OH⁸⁺ at a bond length of 0.6: bounding the electron's mean position along the axis from both sides by a moment bootstrap

An electron moves around two fixed nuclei on the z axis: A, of charge 8, at z = −0.3, and B, of charge 1, at z = 0.3. Its distances are a from A and b from B. E is the ground-state energy. In atomic units, without the constant Coulomb energy between A and B,
  H = −∇²/2 + V, with V = −8/a − 1/b.
Take it as known from a trial state that E ≤ −33.671. The trial state's other means are not bounds, however. The task is to bound the electron's mean position along the axis in the exact state, without a basis set.

The configurations are |a − b| ≤ 0.6 ≤ a + b. Let c = (a² + b² − 0.36)/(2ab), the cosine of the angle between the directions to A and B. The lowest state is unique and has no nodes, so it is a function of a and b. With Δ = ∇²,
  |∇a|² = 1, |∇b|² = 1, ∇a·∇b = c, Δa = 2/a, Δb = 2/b.
The quantity to bound is the mean of O = 5a²/6 − 5b²/6. In the trial state, which comes from a large variational calculation, this mean is about −0.297 (computed).

Let ψ be the lowest state, ⟨X⟩ the mean of X with weight |ψ|², and g = ∇ ln ψ. For any function f, ⟨f(H − E)⟩ = 0, which after integrating by parts reads
  ⟨f|g|²/2 + f(V − E) − Δf/4⟩ = 0.
For any vector field Y, integrating by parts gives
  ⟨Y·g + div Y/2⟩ = 0,
where div(h∇v) = ∇h·∇v + hΔv. Here Y and ∇f must stay bounded near the charges, have no jumps, and grow at most like a power, so that no boundary term is left. The bootstrap keeps a few of these identities, forgets that they come from a wave function, and allows any probability distribution of the configuration and of g that satisfies them. The bound is the most extreme mean of any allowed distribution. An identity that this distribution already satisfies can't improve it alone. One that it violates may not either, if other distributions tie with it. To prove a bound, add the identities with multipliers, so that f and Y become sums. Completing the square in g gives
  ⟨f(V − E) − Δf/4 + div Y/2 − |Y|²/(2f)⟩ ≤ 0, provided that f ≥ 0.
As f ≥ 0, this stays true with E raised to −33.671. Call the function in these brackets U. Then if O + U ≥ C everywhere, ⟨O⟩ ≥ C, and if O − U ≤ C everywhere, ⟨O⟩ ≤ C. “Proved” means that this was verified rigorously for all configurations by Bernstein subdivision. Proved bounds are rounded outwards. Limits are for ε → 0⁺, and a vanishing probability can still add to a mean that is large there. The distributions are rounded, so they meet even the kept identities only to within about 3% of their terms.

Each round scans a list of 27 simple identities (28 for the upper bound) for single additions, taking each f with its matching Y. It also looks for groups, by adding all the identities up to some degree and, if they gain, dropping the least useful in turn. It sets aside additions that gain too little, are numerically doubtful, or would bring more than 6 new identities or 14 in all. Of the rest it keeps the one with the largest estimate of ln(old gap/new gap)/(n + 1), even if another has a better bound. Here n is the number of identities added, and the gap is to the trial state's mean of O. Any other additions shown are picked afterwards, and only if their bounds are worse and don't nearly tie. The tests on the distributions also come afterwards, and play no part in the choice.

First the lower bound. Start with (1), (2) and (3):
  (1) f = 1: ⟨|g|²⟩/2 − 8⟨1/a⟩ − ⟨1/b⟩ − E = 0.
  (2) Y = ∇a: ⟨∇a·g⟩ + ⟨1/a⟩ = 0.
  (3) Y = ∇b: ⟨∇b·g⟩ + ⟨1/b⟩ = 0.
No bound is found with these alone, so the search first adds (4), (5) and (6):
  (4) f = b²: ⟨b²|g|²⟩/2 − 3/2 − 8⟨b²/a⟩ − ⟨b⟩ − E⟨b²⟩ = 0.
  (5) Y = b²∇a: ⟨b²∇a·g⟩ + ⟨b²/a⟩ + ⟨bc⟩ = 0.
  (6) Y = b²∇b: ⟨b²∇b·g⟩ + 2⟨b⟩ = 0.
With f = 0.005 + 0.047b² and Y = (0.07 + 0.3b²)∇a + (0.005 + 0.009b²)∇b, ⟨O⟩ ≥ −0.331 is proved.
The allowed distribution with the smallest ⟨O⟩ is about this one (computed), which no wave function has:
  probability 0.67 at a = 0.108, b = 0.568 (on the side of A), with g = −8.27∇a − 0.39∇b
  probability 0.33 at a = 0.17, b = 0.77 (on the axis, on the side of A), with g = −7.54∇a − 0.31∇b
  probability 0.13ε at a = 0.6 + ε, b = ε (at B), with g = −14∇a − ∇b

Round 1. Some of the candidate identities, tested on this distribution with E = −33.671:
  (7) Y = a∇b: ⟨a∇b·g⟩ + ⟨a/b⟩ + ⟨c⟩/2 = 0.
    Here the left side is −0.343 + 0.278 + 0.095 ≈ 0.030.
  (8) Y = a∇a: ⟨a∇a·g⟩ + 3/2 = 0.
    Here the left side is −1.03 + 1.50 ≈ 0.47.
  (9) Y = ab∇a: ⟨ab∇a·g⟩ + 3⟨b⟩/2 + ⟨ac⟩/2 = 0.
    Here the left side is −0.676 + 0.952 + 0.020 ≈ 0.296.
  (10) f = b: ⟨b|g|²⟩/2 − ⟨1/b⟩/2 − 1 − 8⟨b/a⟩ − E⟨b⟩ = 0.
    Here the left side is 20.6 − 0.9 − 1.0 − 40.1 + 21.4 ≈ 0.0.
  (11) Y = b∇a: ⟨b∇a·g⟩ + ⟨b/a⟩ + ⟨c⟩/2 = 0.
    Here the left side is −5.11 + 5.02 + 0.09 ≈ 0.00.
  (12) Y = b∇b: ⟨b∇b·g⟩ + 3/2 = 0.
    Here the left side is −1.48 + 1.50 ≈ 0.02.
Adding identities to those kept so far would give (computed):
  (7): ⟨O⟩ ≥ −0.328
  (8): ⟨O⟩ ≥ −0.314
  (9): ⟨O⟩ ≥ −0.310
  (10), (11) and (12): ⟨O⟩ ≥ −0.327
Keep (9). With f = 0.00503 + 0.0474b² and Y = (0.076 + 0.073ab + 0.28b²)∇a + (0.0051 + 0.008b²)∇b, ⟨O⟩ ≥ −0.3107 is proved.
The allowed distribution with the smallest ⟨O⟩ is left out, because once rounded it would make an addition that gains look useless.

Round 2. Adding identities to those kept so far would give (computed):
  (8): ⟨O⟩ ≥ −0.3102
  (11): ⟨O⟩ ≥ −0.3101
  (7): ⟨O⟩ ≥ −0.3066
  (12): no gain (meaning under about 1% of what is left to gain)
Keep (7). With f = 0.03679 + 0.051b² and Y = (0.344 + 0.08ab + 0.27b²)∇a + (0.0009 + 0.06a + 0.01b²)∇b, ⟨O⟩ ≥ −0.3068 is proved.
The allowed distribution with the smallest ⟨O⟩ is about this one (computed), which no wave function has:
  probability 0.618 at a = 0.211, b = 0.625 (on the side of A), with g = −8.11∇a − 0.31∇b
  probability 0.2 at a = 0.18, b = 0.78 (on the axis, on the side of A), with g = −7.66∇a − 0.26∇b
  probability 0.18 at a = 0.12, b = 0.48 (between A and B, on the side of A), with g = −8.46∇a − 0.21∇b
  probability 0.002 at a = 0.62, b = 0.02 (on the axis, on the side of B), with g = −9.38∇a − ∇b
  probability 2.6ε at a = ε, b = 0.6 + ε (at A), with g = −8∇a − 0.082∇b

Round 3. Some of the candidate identities, tested on this distribution with E = −33.671:
  (13) Y = a²∇a: ⟨a²∇a·g⟩ + 2⟨a⟩ = 0.
    Here the left side is −0.306 + 0.378 ≈ 0.072.
  (14) f = a: ⟨a|g|²⟩/2 − ⟨1/a⟩/2 − 8 − ⟨a/b⟩ − E⟨a⟩ = 0.
    Here the left side is 6.32 − 4.07 − 8.00 − 0.36 + 6.37 ≈ 0.26.
  (8) as above.
    Here the left side is −1.55 + 1.50 ≈ −0.05.
  (12) as above.
    Here the left side is −1.54 + 1.50 ≈ −0.04.
Adding identities to those kept so far would give (computed):
  (13): ⟨O⟩ ≥ −0.3048
  (8) and (14): ⟨O⟩ ≥ −0.3049
  (12): ⟨O⟩ ≥ −0.3064
Keep (13). With f = 0.02449 + 0.0453b² and Y = (0.24 + 0.03a² + 0.072ab + 0.24b²)∇a + (0.0013 + 0.04a + 0.004b²)∇b, ⟨O⟩ ≥ −0.3051 is proved.
The allowed distribution with the smallest ⟨O⟩ is about this one (computed), which no wave function has:
  probability 0.741 at a = 0.163, b = 0.568 (on the side of A), with g = −8.31∇a − 0.23∇b
  probability 0.24 at a = 0.245, b = 0.845 (on the axis, on the side of A), with g = −7.53∇a − 0.25∇b
  probability 0.019 at a = 0.7, b = 0.1 (on the axis, on the side of B), with g = −10.5∇a − 1.2∇b
  probability 2.7ε at a = ε, b = 0.6 + ε (at A), with g = −8∇a − 0.067∇b
  probability 0.098ε at a = 0.6 + ε, b = ε (at B), with g = −10.2∇a − ∇b

Round 4. Some of the candidate identities, tested on this distribution with E = −33.671:
  (10) as above.
    Here the left side is 20.8 − 0.9 − 1.0 − 40.3 + 21.1 ≈ −0.3.
  (11) as above.
    Here the left side is −5.09 + 5.03 + 0.11 ≈ 0.05.
  (12) as above.
    Here the left side is −1.49 + 1.50 ≈ 0.01.
  (15) f = a²b: ⟨a²b|g|²⟩/2 − ⟨a²/b⟩/2 − 3⟨b⟩/2 − ⟨a²⟩ − 8⟨ab⟩ − ⟨ac⟩ − E⟨a²b⟩ = 0.
    Here the left side is 0.817 − 0.090 − 0.938 − 0.043 − 0.957 − 0.065 + 0.818 ≈ −0.458.
  (16) Y = a²b∇a: ⟨a²b∇a·g⟩ + 2⟨ab⟩ + ⟨a²c⟩/2 = 0.
    Here the left side is −0.198 + 0.239 + 0.011 ≈ 0.052.
  (17) Y = a²b∇b: ⟨a²b∇b·g⟩ + 3⟨a²⟩/2 + ⟨abc⟩ = 0.
    Here the left side is −0.103 + 0.065 + 0.047 ≈ 0.009.
  (14) as above.
    Here the left side is 6.85 − 4.13 − 8.00 − 0.47 + 6.49 ≈ 0.74.
  (8) as above.
    Here the left side is −1.62 + 1.50 ≈ −0.12.
Adding identities to those kept so far would give (computed):
  (10), (11) and (12): ⟨O⟩ ≥ −0.3034
  (15), (16) and (17): ⟨O⟩ ≥ −0.3023
  (11): ⟨O⟩ ≥ −0.3045
  (8) and (14): ⟨O⟩ ≥ −0.3032
Keep (15), (16) and (17). Leaving one of them out would give, for example (computed):
  (15) and (16) alone: no gain
  (15) and (17) alone: no gain
With f = 0.01769 + 0.0471b² and Y = (0.18 + 0.04a² + 0.059ab + 0.27b² + 0.065a²b)∇a + (0.0029 + 0.025a + 0.008b² − 0.065a²b)∇b, ⟨O⟩ ≥ −0.3025 is proved.

Now the upper bound. Start with (1), (2) and (3).
No bound is found with these alone, so the search first adds (14).
With f = 0.008 + 0.0297a and Y = 0.1∇a + 0.026∇b, ⟨O⟩ ≤ −0.01 is proved.

Round 1. Some of the candidate identities:
  (18) f = ab: ⟨ab|g|²⟩/2 − ⟨a/b⟩/2 − ⟨b/a⟩/2 − ⟨a⟩ − 8⟨b⟩ − ⟨c⟩/2 − E⟨ab⟩ = 0.
  (19) Y = ab∇b: ⟨ab∇b·g⟩ + 3⟨a⟩/2 + ⟨bc⟩/2 = 0.
Adding identities to those kept so far would give (computed):
  (9), (18) and (19): ⟨O⟩ ≤ −0.043
  (4), (5) and (6): ⟨O⟩ ≤ −0.146
  (7): ⟨O⟩ ≤ −0.168
Keep (7). With f = 0.02 + 0.032a and Y = 0.2∇a + (0.01 + 0.07a)∇b, ⟨O⟩ ≤ −0.165 is proved.
The allowed distribution with the largest ⟨O⟩ is about this one (computed), which no wave function has:
  probability 0.86 at a = 0.108, b = 0.602 (on the side of A), with g = −8.53∇a − 0.75∇b
  probability 0.14 at a = 0.79, b = 0.19 (on the axis, on the side of B), with g = −4.42∇a − 1.44∇b
  probability 0.015ε at a = 1/ε + 0.6, b = 1/ε (far away, on the axis, on the side of B), with g = −2.19∇b

Round 2. Some of the candidate identities, tested on this distribution with E = −33.671:
  (20) f = a²: ⟨a²|g|²⟩/2 − 3/2 − ⟨a²/b⟩ − 8⟨a⟩ − E⟨a²⟩ = 0.
    Here the left side tends to +∞.
  (13) as above.
    Here the left side tends to −∞.
  (21) Y = a²∇b: ⟨a²∇b·g⟩ + ⟨a²/b⟩ + ⟨ac⟩ = 0.
    Here the left side tends to −∞.
  (4) as above.
    Here the left side tends to +∞.
  (5) as above.
    Here the left side tends to −∞.
  (6) as above.
    Here the left side tends to −∞.
  (8) as above.
    Here the left side is −1.48 + 1.50 ≈ 0.02.
Adding identities to those kept so far would give (computed):
  (13), (20) and (21): ⟨O⟩ ≤ −0.255
  (4), (5) and (6): ⟨O⟩ ≤ −0.171
  (8): no gain
Keep (13), (20) and (21). Leaving one of them out would give, for example (computed):
  (20) and (21) alone: ⟨O⟩ ≤ −0.253
  (13) and (20) alone: ⟨O⟩ ≤ −0.253
With f = 0.08768 − 0.003a + 0.03a² and Y = (0.7 − 0.2a²)∇a + (0.007 + 0.17a + 0.1a²)∇b, ⟨O⟩ ≤ −0.252 is proved.
The allowed distribution with the largest ⟨O⟩ is about this one (computed), which no wave function has:
  probability 0.933 at a = 0.174, b = 0.607 (on the side of A), with g = −7.88∇a − 0.45∇b
  probability 0.034 at a = 0.8, b = 0.2 (on the axis, on the side of B), with g = −5.47∇a − 1.98∇b
  probability 0.033 at a = 0.055, b = 0.545 (between A and B, on the side of A), with g = −7.98∇a − 0.19∇b
  probability 1.9ε at a = ε, b = 0.6 + ε (at A), with g = −7.98∇a − 0.08∇b

Round 3. Some of the candidate identities, tested on this distribution with E = −33.671:
  (19) as above.
    Here the left side is −0.220 + 0.287 + 0.046 ≈ 0.113.
Adding identities to those kept so far would give (computed):
  (19): ⟨O⟩ ≤ −0.276
Keep (19). With f = 0.0712 + 0.0006a + 0.0074a² and Y = (0.57 − 0.3a²)∇a + (0.008 + 0.04a + 0.12a² + 0.19ab)∇b, ⟨O⟩ ≤ −0.274 is proved.
The allowed distribution with the largest ⟨O⟩ is about this one (computed), which no wave function has:
  probability 0.768 at a = 0.149, b = 0.586 (on the side of A), with g = −7.88∇a − 0.46∇b
  probability 0.21 at a = 0.27, b = 0.72 (on the side of A), with g = −7.62∇a − 0.9∇b
  probability 0.012 at a = 0.7, b = 0.1 (on the axis, on the side of B), with g = −5.62∇a − 1.4∇b
  probability 0.01 at a = 1.1, b = 0.9 (on the side of B), with g = −2.56∇a − 4.77∇b
  probability 2ε at a = ε, b = 0.6 + ε (at A), with g = −8.01∇a − 0.11∇b
  probability 0.11ε at a = 0.6 + ε, b = ε (at B), with g = −6.22∇a − ∇b

Round 4. Some of the candidate identities, tested on this distribution with E = −33.671:
  (15) as above.
    Here the left side is 0.97 − 0.08 − 0.92 − 0.05 − 0.95 − 0.06 + 1.09 ≈ 0.00.
  (16) as above.
    Here the left side is −0.244 + 0.237 + 0.013 ≈ 0.006.
  (17) as above.
    Here the left side is −0.146 + 0.076 + 0.036 ≈ −0.034.
  (8) as above.
    Here the left side is −1.50 + 1.50 ≈ 0.00.
  (11) as above.
    Here the left side is −4.85 + 4.79 + 0.08 ≈ 0.02.
Adding identities to those kept so far would give (computed):
  (15), (16) and (17): ⟨O⟩ ≤ −0.2886
  (8): no gain
  (11): no gain
Keep (15), (16) and (17). Leaving one of them out would give, for example (computed):
  (15) and (16) alone: ⟨O⟩ ≤ −0.2771
  (15) and (17) alone: ⟨O⟩ ≤ −0.2761
With f = 0.1477 + 0.00477a − 0.055a² + 0.06a²b and Y = (1.184 − a² + 0.9a²b)∇a + (0.0108 + 0.002a + 0.36a² + 0.3ab − 0.5a²b)∇b, ⟨O⟩ ≤ −0.2882 is proved.

Together, −0.3025 ≤ ⟨O⟩ ≤ −0.2882.